The band edge of a layered potential

A particle on the line has H = −d²/dx² + V (ħ²/2m = 1). V is periodic, and each period has layers of widths w = (1/4, 1/2, 1, 1/4, 1/2) and heights h = (0, 4, 0, 4, 8). Enclose the bottom E₀ of the spectrum.

Bounds are rounded outwards (lower ones down, upper ones up), the free gap is rounded down, and the rank-one test's sum is rounded up. Percentages come from the rounded numbers as printed.

The bottom belongs to a periodic function, and H ≥ V + W′ − W² for any W. The mean of V is μ = (2 + 1 + 4)/(5/2) = 14/5, an upper bound. With W′ = μ − V, W passes the interfaces at 0, 7/10, 1/10, 29/10, 13/5, 0 plus a constant, so centring it gives E₀ ≥ 14/5 − (29/20)² = 279/400 > 0.697.

On one period −d²/dx² ≥ Δ(1 − |1⟩⟨1|), with Δ ≤ 4π²/(Σw)², the free gap, and |1⟩ the normalized constant. By Cauchy–Schwarz, H ≥ E if E < Δ and Σw/(h + Δ − E) ≤ Σw/Δ. Here 16π²/25 > 25/4 = Δ, and E = 8/5 passes the rank-one test: 5/93 + 10/173 + 20/93 + 5/173 + 10/253 ≤ 0.3951 ≤ 2/5. So E₀ ≥ 8/5 = 1.6.

For an upper bound let g be periodic with mean zero and g″ = V − μ, so that ∫Vg = −∫g′². At depth t in each layer, the first-order correction is
  g = −2/5 + 5t/4 − 7t²/5: ∫g′² = 1021/4800, ∫g² = 15119/768000
  g = −7/40 + 11t/20 + 3t²/5: ∫g′² = 301/800, ∫g² = 23/3000
  g = 1/4 + 23t/20 − 7t²/5: ∫g′² = 859/1200, ∫g² = 289/2000
  g = 3t²/5 − 33t/20: ∫g′² = 903/1600, ∫g² = 3153/256000
  g = −3/8 − 27t/20 + 13t²/5: ∫g′² = 679/2400, ∫g² = 993/8000
In all ∫g′² = 1033/480, ∫g² = 23677/76800 and ∫(V − μ)g² = 5033/24000. So 1 + (3/4)g gives E₀ ≤ 14/5 + (−1033/512 + 15099/128000)/(5/2 + 71031/409600) < 2.090.

So 1.600 ≤ E₀ ≤ 2.090, a gap of 66% of the depth below V's mean (0.741). Numerically (uncertified) E₀ ≈ 2.0591. On the same scale the lower bounds 0.697 and 1.600 miss it by 184% and 62%, and the upper bounds 2.800 and 2.090 by 100% and 4.2%.